Delsarte–Yudin bounds for 25 pure states on ℂP⁶ with the image-screened repulsion 1/r − 1/√(r² + 1)

N = 25 pure states of a system with 7 levels act as classical particles. Unit vectors x and y have the distance r = √(1 − |⟨x,y⟩|²). The energy E sums 1/r − 1/√(r² + 1) over all 300 pairs, and E₀ is its minimum.

Bounds are rounded outwards (lower ones down, upper ones up). Gaps come from the printed bounds.

Write 1/r − 1/√(r² + 1) as f(t), with t = |⟨x,y⟩|². The zonal polynomials of ℂP⁶ are P₁ = (7t − 1)/6, P₂ = (36t² − 16t + 1)/21, P₃ = (165t³ − 135t² + 27t − 1)/56, P₄ = (715t⁴ − 880t³ + 330t² − 40t + 1)/126, … By the addition theorem, each structure factor S_k = 1 + (2/25) Σ_pairs P_k(t) is a sum of squares. For h = Σ c_k P_k,
E = 312.5 c₀ − 12.5 h(1) + Σ_pairs (f − h) + 12.5 Σ_(k≥1) c_k S_k,
so E₀ ≥ 312.5 c₀ − 12.5 h(1) if h ≤ f and c₁, c₂, … ≥ 0.

Where should h touch f? The uniform moments are ⟨t^j⟩ = 1/7, 1/28, … If S₁ to S_m vanished, a particle's 24 partners would have Σ t^j = 25⟨t^j⟩ − 1 = 18/7, −3/28, … up to j = m. Rule m, the Gauss or Radau quadrature for these sums, puts w partners at each root t of a polynomial. As f's derivatives are nonnegative, its Hermite interpolant there is an h ≤ f. Each has c_k ≥ 0, and proves E₀ ≥ 12.5 Σ w f. The last column is the rule's own 1 + Σ w P_(m+1)(t), which no real configuration can make negative. All entries are calculated from the unrounded t and w.
m | polynomial | t (w) | f(t) | lower bound | S_(m+1)
1 | 28t − 3 | 3/28 (24) | 0.3315 | 99.43702 | 0.66
At m = 2, the rule has a root outside (0, 1). Rule 1 has S₃ = 1.2, S₄ = 0.91, S₅ = 1.0, S₆ = 1.0, S₇ = 0.99, and nothing negative up to k = 12, so by duality those degrees add nothing.

The tangent at t = 0.11 is, to 7 decimals,
h = 0.3326049 + 0.4030724(t − 0.11)
= 0.2882669 + 0.4030724t
= 0.3458487 + 0.3454906 P₁.
Here f − h = (t − 0.11)² f⁽²⁾(ξ)/2 ≥ 0, h(1) = 0.691339 and E₀ ≥ 99.4359.

The best of 1000 numerical descents has, numerically, 25 inequivalent sites, with t from 0.08 to 0.124. Its verified energy gives 99.43702 ≤ E₀ ≤ 99.44504. Random positions average 106.734, so the correlation energy (the amount that the upper bound saves) is 7.289. Relative to the correlation energy, the gap is 0.11% at degree 1.

Of the remaining gap of 0.00802, Σ (f − h) supplies 96.0% (all shares are uncertified, and from unrounded values). Here the trial's pairs are assigned to the relaxed optimum's nearest shell in t:
r | partners, relaxed | partners, trial | share of gap
0.945 | 24.0 | 24 | 96.0%
The S_k supply 4.0%. Forbidding P_k at degree 1 adds the last column to the relative gap. A 0 means zero within the solvers' tolerance.
k | c_k | relaxed S_k | trial S_k | share of gap | loss
1 | 0.343 | 0 | 7.4×10⁻⁵ | 4.0% | 159%

No slack term can exceed the gap, so a ground state has every r ≥ 0.87 (by interval bounds on the last f − h; the trial's least is 0.936) and S₁ ≤ 0.00802/(12.5c₁) ≤ 0.0019.